Saturation field of competing exchange on a six-coordinated hexagonal net, J = (1, −3, 1)

Spins 1/2 sit on an infinite six-coordinated hexagonal net. Its 3D cell has six sites (A1 to A6), and A3(0,0,1) is A3 shifted by (0,0,1) cells. Each cell's 18 bonds form three symmetry classes:
class 1, J₁ = 1: A1–A3, A1–A3(0,0,1), A2–A5, A2–A5(0,0,−1), A4–A6, A4–A6(0,0,−1) (making chains)
class 2, J₂ = −3: A1–A6(1,0,0), A1–A6(1,0,−1), A2–A3(−1,−1,0), A2–A3(−1,−1,1), A4–A5(0,1,0), A4–A5(0,1,−1) (making chains)
class 3, J₃ = 1: A1–A2, A1–A4, A2–A4, A3–A5(0,0,−1), A3–A6(0,0,−1), A5–A6 (making triangles)
H = Σ J Sᵢ·Sⱼ − h Σ Sᶻᵢ counts each bond once, with ħ = 1. Bound h*, the least h at which the fully polarized state is a ground state.

Bounds are rounded outwards (lower ones down, upper ones up), and a tiny safety margin can shift even round values. Gaps and percentages come from the printed bounds.

Let p₁, p₂, p₃ average the singlet projector Π = 1/4 − S·S by class, and n average ν = 1/2 − Sᶻ. A cell's energy exceeds the polarized state's by −6p₁ + 18p₂ − 6p₃ + 6hn. Since 0 ≤ Πᵢⱼ ≤ νᵢ + νⱼ, and the antiferromagnetic couplings sum to 4 at A1, h* ≤ 4.

Give a magnon, or one flipped spin, the amplitudes u = 8, −6, −7, −2, 0, 7 on A1, A2, A3, A4, A5, A6 in every cell. A bond's Π is then (Δu)²/2, and by class Σ(Δu)² is 2 × 6² + 2 × 9² + 2 × 15² = 684, 4 × 1² + 2 × 2² = 12 and 4² + 2 × 7² + 10² + 2 × 14² = 606. So h* ≥ (684 − 3 × 12 + 606)/(2 × 202) = 627/202 > 3.103.

Each of these optimized states lies below the polarized one for h under its entry, by interval arithmetic.
state | h* ≥
one magnon, with Bloch phases (0°, 0°, 0°) per cell | 3.105
six unentangled spins, repeated by (1,0,0) (0,1,0) (0,0,1), with n = 0.07 | 2.902
one 12-site cluster, repeated by (1,0,0) (0,1,0) (0,0,2), with n = 0.08 | 2.904
one 12-site cluster joined by three 4-site gates, repeated by (1,1,−1) (1,0,0) (0,1,1), with n = 0.08 | 2.905
A search for compact bound states of two, three or four magnons found none that beats one magnon.

Spread the coefficients of −6p₁ + 18p₂ − 6p₃ + 6hn over a cluster to make an operator W, perhaps with added terms whose weights cancel over equivalent places. If W ≥ 0, then summing its symmetry copies shows that no state lies below the polarized one, so h* ≤ h. Here are five of 38 clusters tried with tuned weights, each the best trade-off of bound and simplicity in its size range, except III, picked as a weaker contrast:
I, a class-3 bond with five of its nine neighbours: A1, A2, A4, A5, A5(0,0,−1), A6(1,0,0), A6(1,0,−1)
II, a hexagon with three of its 19 neighbours: A1, A3, A6(0,0,−1), A1(−1,0,0), A6, A3(0,0,1), A2(1,1,0), A5, A5(0,0,−1)
III, a class-3 bond with six of its nine neighbours and one further site: A1, A2, A3, A3(0,0,1), A2(1,1,0), A5, A5(0,0,−1), A3(−1,−1,0), A3(−1,−1,1)
IV, a class-3 triangle with six of its twelve neighbours and three further sites: A1, A2, A4, A3, A5, A6, A3(0,0,1), A5(0,0,−1), A6(0,0,−1), A1(−1,0,0), A4(0,−1,0), A2(1,1,0)
V, a class-1 bond with eight of its ten neighbours and four further sites: A1, A3, A4, A5(0,0,−1), A2, A6(0,0,−1), A1(0,0,−1), A3(0,0,1), A2(1,1,0), A6(1,0,−1), A5, A4(0,0,−1), A6, A2(0,0,−1)
The table has the best h at which a search by Newton's method certified each, to 0.001, with the number of free weights in brackets.
cluster | sites | equal weights | tuned weights | added pair terms | added three-site terms | gap relative to 3.105 | seconds
I | 7 | 7.288 | 3.501 (6) | 3.501 (12) | 3.501 (14) | 13% | 0.8
II | 9 | 6.744 | 3.501 (8) | 3.501 (26) | 3.501 (85) | 13% | 1
III | 9 | 5.321 | 4.001 (8) | 4.001 (24) | 4.001 (70) | 29% | 2
IV | 12 | 4.671 | 3.501 (3) | 3.501 (5) | not run | 13% | 2
V | 14 | 4.406 | 3.501 (16) | 3.501 (76) | not run | 13% | 18

At h = 3.51, number the sites of I from 1 to 7 and share out these weights evenly:
Π, class 1, total −6: −6 over 2–4, 2–5
Π, class 2, total 18: 18 over 1–6, 1–7
Π, class 3, total −6: −2 over 1–2; −2 over 1–3; −2 over 2–3
ν, total 21.06: 3.01 over 1; 9.01 over 2; 3.01 over 3; 6.02 over 4, 5; 0.01 over 6, 7
With 1 to 6 flipped spins, W's lowest levels are 0.0073, 0.23, 0.63, 1.4, 3.2, 6.5, and no other sector of flipped spins goes below the least of them. Interval Cholesky factorization proves W ≥ 0.0073 outside the polarized state, where it vanishes, so h* ≤ 3.51. The table's 3.501 comes from a separate certificate at that h, with the weights tuned to seven decimals.

The best upper bound is the table's entry for I with tuned weights, whose certificate isn't printed. So 3.105 ≤ h* ≤ 3.501. Cluster I closes 56% of the distance from 4 to 3.105. No state tried beats the single magnon's 3.105, but the bounds leave room for one.